A ground-state bootstrap for a spin-½ chain with XXZ, ZXX, XYY, YYX and ZZ terms

Each site n ∈ ℤ has a spin ½, with Pauli matrices Xₙ, Yₙ, Zₙ, and

H = Σₙ [−XₙXₙ₊₁Zₙ₊₂ − ZₙXₙ₊₁Xₙ₊₂ + 0.5 (XₙYₙ₊₁Yₙ₊₂ + YₙYₙ₊₁Xₙ₊₂) − 0.5 ZₙZₙ₊₁].

Without a trial state, bound ⟨XₙYₙ₊₁Yₙ₊₂⟩ and the energy per site, e, in every translation-invariant ground state.

Bounds are rounded outwards (lower ones down, upper ones up). Widths and percentages come from the printed bounds.

A ground state is stationary and no local operator A can lower its energy, so ⟨[H, A]⟩ = 0 and ⟨A†[H, A]⟩ ≥ 0. Here

[H, Xₙ] = 2i(−0.5Zₙ₋₁Yₙ − 0.5YₙZₙ₊₁ − Xₙ₋₂Xₙ₋₁Yₙ − 0.5Xₙ₋₂Yₙ₋₁Zₙ − 0.5Xₙ₋₁ZₙYₙ₊₁ − 0.5Yₙ₋₁ZₙXₙ₊₁ − YₙXₙ₊₁Xₙ₊₂ − 0.5ZₙYₙ₊₁Xₙ₊₂),
[H, Yₙ] = 2i(0.5Zₙ₋₁Xₙ + 0.5XₙZₙ₊₁ + Xₙ₋₂Xₙ₋₁Xₙ + 0.5Yₙ₋₂Yₙ₋₁Zₙ − Zₙ₋₂Xₙ₋₁Zₙ − Xₙ₋₁ZₙZₙ₊₁ − Zₙ₋₁ZₙXₙ₊₁ + XₙXₙ₊₁Xₙ₊₂ − ZₙXₙ₊₁Zₙ₊₂ + 0.5ZₙYₙ₊₁Yₙ₊₂),
[H, Zₙ] = 2i(0.5Xₙ₋₂Yₙ₋₁Xₙ − 0.5Yₙ₋₂Yₙ₋₁Yₙ + Zₙ₋₂Xₙ₋₁Yₙ + 0.5Xₙ₋₁XₙYₙ₊₁ + Xₙ₋₁YₙZₙ₊₁ + 0.5Yₙ₋₁XₙXₙ₊₁ + Zₙ₋₁YₙXₙ₊₁ + 0.5XₙYₙ₊₁Xₙ₊₂ + YₙXₙ₊₁Zₙ₊₂ − 0.5YₙYₙ₊₁Yₙ₊₂).

A semidefinite program over locally translation-invariant density matrices on four spins gives only ⟨XₙYₙ₊₁Yₙ₊₂⟩ ≤ 0.708. Each line adds one equation, or the real part of one inequality, rescaled and with its strings translated to the origin. It was picked for its gain and brevity, from up to 12 violated ones tried at that step. Its value at the previous optimum and the program's new bound follow.
- A = Z₁ − X₂: ⟨2Z₁Z₂ + 8X₁X₂Z₃ − 9X₁Y₂Y₃ + 2X₁Z₂X₃ − 5Y₁Y₂X₃ − 2Y₁Z₂Y₃ + 6Z₁X₂X₃⟩ ≥ 0 (was −6.36), and now ⟨XₙYₙ₊₁Yₙ₊₂⟩ ≤ 0.684.
- A = X₁Y₂: ⟨X₁Z₂ + 2Z₁Z₂ − 2X₁X₃ + Z₁X₃ + 2Z₁Z₃ − X₁X₂Z₃ + Z₁Y₂Y₃ − 2X₁X₂X₃X₄ + 2X₁X₂Y₃Y₄ + X₁Y₂Z₃Y₄ + 2X₁Z₂X₃Z₄ − X₁Z₂Y₃Y₄⟩ = 0 (was −1.17), and now ⟨XₙYₙ₊₁Yₙ₊₂⟩ ≤ 0.675.
- A = X₁ + Z₂ + 2iZ₁Y₂: ⟨4X₁X₂ − 10Z₁Z₂ − 10X₁X₂Z₃ + 21X₁Y₂Y₃ − 2X₁Z₂X₃ + 9Y₁Y₂X₃ − 6Y₁Z₂Y₃ − 28Z₁X₂X₃ + 4X₁Y₂Y₄ − 8Z₁X₃Z₄ + 4Z₁Y₃Y₄⟩ ≤ 0 (was 4.13), and now ⟨XₙYₙ₊₁Yₙ₊₂⟩ ≤ 0.667.
- A = Z₁Y₂: ⟨X₁ + X₁X₂ − 2Z₁X₂ + X₁X₃ − Y₁Y₃ + Z₁X₂Z₃ + X₁Y₂X₃Y₄ − Y₁Y₂Y₃Y₄ + 2Z₁X₂X₃X₄ + 2Z₁X₂Y₃Y₄ − 2Z₁Z₂X₃Z₄ + Z₁Z₂Y₃Y₄⟩ = 0 (was −1.12), and now ⟨XₙYₙ₊₁Yₙ₊₂⟩ ≤ 0.663.

Starting afresh from e ≤ 1.687:
- A = X₂ + 2iX₁Y₂: ⟨4X₁ − 5Z₁Z₂ + 2X₁Z₃ − 17X₁X₂Z₃ + 7X₁Y₂Y₃ − 2X₁Z₂X₃ + 3Y₁Y₂X₃ − 11Z₁X₂X₃ + 4X₁X₃X₄⟩ ≤ 0 (was 23.35), and now e ≤ 0.529.
- A = X₁ − iY₁X₂: ⟨4X₁ + 4Z₁Z₂ + 2Z₁X₃ + 4X₁X₂Z₃ − 3X₁Y₂Y₃ − 2X₁Z₂X₃ − 5Y₁Y₂X₃ + 10Z₁X₂X₃ + 4X₁X₂X₄⟩ ≥ 0 (was −8.26), and now e ≤ 0.312.
- A = X₁ + iY₁X₂: ⟨4X₁ − 4Z₁Z₂ + 2Z₁X₃ − 8X₁X₂Z₃ + 3X₁Y₂Y₃ − 2X₁Z₂X₃ + 5Y₁Y₂X₃ − 10Z₁X₂X₃ + 4X₁X₂X₄⟩ ≤ 0 (was 5.66), and now e ≤ 0.190.
The short conditions tried left ⟨XₙYₙ₊₁Yₙ₊₂⟩ ≥ −0.708 almost or wholly unchanged.

The state may be averaged over complex conjugation and over the Pauli strings that commute with H, which settles many equations. With the remaining ones that fit the window (for single strings A within it), and the inequalities of all A on k adjacent spins, the bounds are as follows. Widths are those of e, relative to the estimate |e| ≈ 1.40906 from the trial state below.

spins | k | equations | ⟨XₙYₙ₊₁Yₙ₊₂⟩ | e | width / |e| | time
3 | 1 | 1 | −1 to 1 | −2.393 to 0.001 | 170% | 0.07 s
4 | 2 | 5 | −0.707 to 0.603 | −1.817 to −0.145 | 119% | 0.2 s
5 | 3 | 22 | −0.544 to 0.304 | −1.5565 to −0.575 | 70% | 3 s
6 | 3 | 92 | −0.503 to 0.251 | −1.534 to −0.582 | 68% | 28 s

A matrix-product state of bond dimension 32 has ⟨XₙYₙ₊₁Yₙ₊₂⟩ = −0.3425 and proves e ≤ −1.40906. On five spins:

conditions | ⟨XₙYₙ₊₁Yₙ₊₂⟩
equations only | −0.578 to 0.578
equations, k = 1 | −0.578 to 0.573
equations, k = 2 | −0.577 to 0.508
equations, k = 3 | −0.544 to 0.304
e ≤ −1.40906 only | −0.521 to −0.092
equations, k = 3, e ≤ −1.40906 | −0.469 to −0.131

The interval from commutators, of width 0.848, is 2.0 times wider than the one from the trial energy, of width 0.429. On five spins positivity alone gives e ≥ −1.5605, and commutators raise that to −1.5565, closing about 3% of its gap to −1.40906. Without a trial state, the best bounds are −0.503 ≤ ⟨XₙYₙ₊₁Yₙ₊₂⟩ ≤ 0.251 and −1.534 ≤ e ≤ −0.582. They come from the first table's row for six spins. The programs' certificates are not printed.